Two biased qubits with antisymmetric exchange, and one mode with transverse coupling

With Pauli matrices X, Y, Z and an untruncated oscillator a, in units of a's quantum,
H = 0.5(X₁ + X₂) + Z₁ + Z₂ + 0.25(X₁Z₂ − Z₁X₂) + a†a + 0.6(X₁ − X₂)(a + a†).
Bound the ground energy E from below, by sums of squares and by constraints on the ground state's moments.

Bounds are rounded outwards (lower ones down, upper ones up). Gaps and percentages come from the printed numbers, unless stated otherwise.

H is real. A Ritz state with up to 12 quanta gives E ≤ −2.61965454, which is S ≈ 0.328 below the uncoupled level at −2.2913. Dropping the square A†A with A = 0.6(X₁ − X₂) + a leaves −0.72 + 0.5(X₁ + X₂) + Z₁ + Z₂ + 0.72X₁X₂ + 0.25(X₁Z₂ − Z₁X₂), so E ≥ −3.0204, a gap of 1.2 S.

Any other squares A†A may be dropped too, if what remains acts on the qubits alone. Letting A combine a, a† and qubit operators of the same symmetry gives −2.6329, closing 97% of that gap. Further terms in A, the best pair first, with the runners-up in brackets:
X₁a and X₁a†: −2.6217, 99% closed (in their place, the pair with X₁X₂a would reach about −2.6243 and that with Z₂a −2.6255).

Pruned and rounded, such a certificate is H = R + Σ Qᵢⱼvᵢ†vⱼ, with Q positive semidefinite and given by its lower triangle:
v = (X₁, iY₁, X₂, iY₂, Z₂, a, a†),
Q = [0.491; −0.352, 0.285; −0.386, 0.234, 0.367; 0.233, −0.188, −0.155, 0.125; 0.083, −0.094, −0.016, 0.062, 0.054; 0.414, −0.171, −0.507, 0.113, −0.074, 0.882; 0.186, −0.171, −0.093, 0.113, 0.074, 0, 0.118].
Expanding reproduces H's terms with oscillators, here up to adjoints:
X₁a: 0.414 + 0.186 = 0.6
X₂a: −0.507 − 0.093 = −0.6
a†a: 0.882 + 0.118 = 1
iY₁a: 0.171 − 0.171 = 0
iY₂a: −0.113 + 0.113 = 0
Z₂a: −0.074 + 0.074 = 0
What remains is R = −1.44 + 0.5X₁ + 0.296Z₁ + 0.376X₂ + 0.69Z₂ + 0.772X₁X₂ + 0.084X₁Z₂ + 0.376Y₁Y₂ − 0.25Z₁X₂, whose lowest eigenvalue gives E ≥ −2.681. This short version closes 85% of the first gap.

Allowing every A that is linear in the oscillator is the same as minimizing ⟨H⟩ over moments of degree 2 with all ⟨A†A⟩ ≥ 0, and gives −2.61985. An eigenstate also has ⟨[H, O]⟩ = 0, which that optimum violates. Of the most violated cases, these four gain most, with shares from unrounded bounds:
[H, X₂a²] = 1.2a − 1.2X₁X₂a − 2X₂a² + 2iY₂a² + 0.5iX₁Y₂a² has the mean −0.0083. Imposed alone, it closes 4.0% of what is left.
[H, Z₂a] = 0.6iY₂ − 0.6X₁Z₂ − iY₂a − Z₂a + 0.5iZ₁Y₂a + 1.2i(Y₂a² + Y₂a†a) has the mean −0.0028. Imposed alone, it closes 1.4% of what is left.
[H, Z₁Z₂a] = −0.6i(Y₁Z₂ − Z₁Y₂) − 0.5i(Y₁a − Y₂a) − i(Y₁Z₂a + Z₁Y₂a) − Z₁Z₂a − 1.2i(Y₁Z₂a² + Y₁Z₂a†a − Z₁Y₂a² − Z₁Y₂a†a) has the mean −0.0026. Imposed alone, it closes under 1% of what is left.
[H, X₁a²] = −1.2a + 1.2X₁X₂a − 2X₁a² + 2iY₁a² − 0.5iY₁X₂a² has the mean −0.0032. Imposed alone, it closes under 1% of what is left.
A ground state has ⟨O†[H, O]⟩ ≥ 0 as well, since O cannot lower its energy. One case limits the fourth moment:
O = a²: ⟨1.2(X₁a†²a − X₂a†²a) + 2a†²a²⟩ ≤ 0.

In the table O runs over the products whose commutator fits the degree, and ⟨Oᵢ†[H, Oⱼ]⟩ is a positive matrix.
constraints | moments | lower bound | gap/S | time
degree 2: squares | 51 | −2.61985 | 6.0e-4 | 10 ms
and [H, O] | 51 | −2.619681 | 8.1e-5 | 10 ms
and O†[H, O] | 51 | −2.6196639 | 2.9e-5 | 40 ms
degree 4: squares alone | 125 | −2.61985 | 6.0e-4 | 50 ms
and O†[H, O] for O = a² | 125 | −2.619718 | 1.9e-4 | 30 ms
and [H, O] | 125 | −2.6196638 | 2.8e-5 | 40 ms
and O†[H, O] | 125 | −2.61965461* | 2.1e-7 | 0.2 s
*Proved, but the solver was too inaccurate to tell whether these constraints give more.
Squares of degree 4 alone gain nothing, as their quartic terms cannot cancel. The solver's residuals are bounded with the ground state's ‖aᵏψ‖ ≤ 1.2ᵏ, which follows from taking those powers for O. Maximizing ⟨H⟩ under the last row's constraints gives E ≤ −2.6196544 with no trial state.

With ⟨H⟩ held below the Ritz bound, the sixth row encloses these moments of the equal mixture of ground states:
moment | first row's optimum (uncertified) | proved
⟨X₁⟩ | 0.210 | [0.2112, 0.2114]
⟨Z₁⟩ | −0.895 | [−0.8952, −0.8950]
⟨X₂⟩ | −0.725 | [−0.7257, −0.7255]
⟨Z₂⟩ | −0.633 | [−0.6331, −0.6329]
⟨X₁Z₂⟩ | −0.121 | [−0.1214, −0.1213]
⟨Z₁X₂⟩ | 0.666 | [0.6667, 0.6669]
⟨X₁a⟩ | −0.354 | [−0.3537, −0.3535]
⟨X₂a⟩ | 0.528 | [0.5272, 0.5273]
⟨a²⟩ | 0.529 | [0.5284, 0.5286]